Rydberg blockade on a triangulated polyhedron with 18 vertices, at detuning Δ = 0.5

Among 18 atoms, the blockaded pairs are the path 1–2–…–18, 1–4, 1–7, 2–4, 2–5, 2–6, 2–7, 3–5, 4–7, 4–8, 5–8, 5–9, 6–9, 6–11, 6–12, 7–11, 8–10, 8–11, 9–12, 9–17, 10–13, 10–15, 10–17, 11–13, 12–17, 12–18, 13–15, 13–18, 14–18, 15–17, 15–18, 16–18. No such pair may be doubly excited. In units of half the Rabi frequency, H = −Σ σˣᵢ − Δk on the allowed configurations, where k counts excited atoms and Δ = 0.5. Bound the lowest energy E₀.

Bounds, including those on Hψ/ψ, ⟨k⟩ and the cliques' levels, are rounded outwards (lower ones down, upper ones up). Widths come from the printed bounds.

Keeping the blockade only inside the cliques {1,7}, {2,3,4,5}, {6,11,12}, {8,9,10}, {13,14}, {15,16,17,18} enlarges the space, which can only lower the energy. Each clique is then a superatom whose drive grows as √size, with lowest level −(0.5 + √(0.25 + 4×4))/2 > −2.266, −(0.5 + √(0.25 + 4×3))/2 = −2 and −(0.5 + √(0.25 + 4×2))/2 > −1.687, so E₀ ≥ −2×2.266 − 2×2 − 2×1.687 = −11.906.

Off-diagonal elements are ≤ 0, so E₀ ≥ min Hψ/ψ for any ψ > 0 (Barta). The N(k) configurations with k excitations leave at most F(k) atoms free to be excited. Take ψ = 0.67ᵏ. Then Hψ/ψ (last column) is lowest for an excited set that leaves the most free:
k | N | such a set | its free atoms | F | −k/0.67 − 0.5k − 0.67F ≥
0 | 1 | {} | {1…18} | 18 | −12.06
1 | 18 | {1} | {3,5,6,8…18} | 14 | −11.38
2 | 105 | {1,3} | {6,8…18} | 12 | −12.03
3 | 234 | {1,3,6} | {8,10,13…18} | 8 | −11.34
4 | 202 | {1,3,6,8} | {13…18} | 6 | −12
5 | 72 | {1,3,6,8,13} | {16,17} | 2 | −11.31
6 | 11 | {1,3,6,8,13,16} | {} | 0 | −11.96
So this ψ gives E₀ ≥ −12.06. From above, ψ = 0.6ᵏ weights the rows by N×0.36ᵏ ≈ 1, 6.48, 13.6, 10.9, 3.39, 0.435, 0.0239. The unrounded weights give ⟨k⟩ ≥ 2.296, so E₀ ≤ −(0.5 + 2/0.6)⟨k⟩ ≤ −8.80.

Now let ψ be any function of k. Barta gives E₀ ≥ −11.67 if every ratio r(k) = ψ(k+1)/ψ(k) has F(k)r(k) ≤ 11.67 − 0.5k − k/r(k−1). Rounding each down:
  r(0) = 11.67/18 → 0.648
  r(1) = (11.67 − 0.5 − 1/0.648)/14 → 0.687
  r(2) = (11.67 − 1 − 2/0.687)/12 → 0.646
  r(3) = (11.67 − 1.5 − 3/0.646)/8 → 0.69
  r(4) = (11.67 − 2 − 4/0.69)/6 → 0.645
  r(5) = (11.67 − 2.5 − 5/0.645)/2 → 0.709
and finally 11.67 − 3 − 6/0.709 ≈ 0.21 ≥ 0. This is a tridiagonal eigenproblem with squared off-diagonals (k+1)F(k) = 18, 28, 36, 32, 30, 12. Rayleigh's upper bound replaces F(k) by its mean (k+1)N(k+1)/N(k), giving 18, 2²×105/18 ≈ 23.3, 3²×234/105 ≈ 20.1, 4²×202/234 ≈ 13.8, 5²×72/202 ≈ 8.91, 6²×11/72 ≈ 5.50.

Or each excited atom brings its own factor:
atoms | neighbours | factor | true occupation ≈
1, 3, 14, 16 | 1: {2,4,7} | 0.8 | 0.43
2, 4, 15, 18 | 2: {1,3…7} | 0.33 | 0.02
5, 7, 13, 17 | 5: {2,3,4,6,8,9} | 0.69 | 0.07
6, 8, 10, 12 | 6: {2,5,7,9,11,12} | 0.69 | 0.19
9, 11 | 9: {5,6,8,10,12,17} | 0.61 | 0.07
Of the 643 configurations, none is worse than the first of these three:
  {2,9,11,15} excited, none free: −2 − 2/0.33 − 2/0.61 ≥ −11.340
  {1,3,9,11,15} excited, none free: −2.5 − 2/0.8 − 2/0.61 − 1/0.33 ≥ −11.309
  {5,7,10,12,14,16} excited, none free: −3 − 4/0.69 − 2/0.8 ≥ −11.298
So E₀ ≥ −11.340, against −12.06 with one factor.

Barta's and Rayleigh's bounds, each optimized separately, with parameters counted after symmetry and widths relative to the 6.4131 that driving provably gains below −3:
  ψ(k), from the two tridiagonal eigenvalues (6 parameters): [−11.6608, −8.8859], 43%
  a factor per excited atom (5 parameters): [−11.2839, −9.3409], 30%
  × a function of k (10 parameters): [−10.6158, −9.3583], 20%
  × a factor per free atom (14 parameters): [−9.7501, −9.4024], 5.4%
  × second-neighbour pair factors (28 parameters, 0.1 s): [−9.5243, −9.4110], 1.8%
  eigenvector (all 643 configurations): [−9.4132, −9.4131]

Eigenvectors also give E₀ ≥ −8.7096 at Δ = 0.25 and −10.2105 at 0.75. By concavity in Δ, the ground state's ⟨k⟩ lies between 4(9.4131 − 8.7096) = 2.814 and 4(10.2105 − 9.4131) = 3.1896.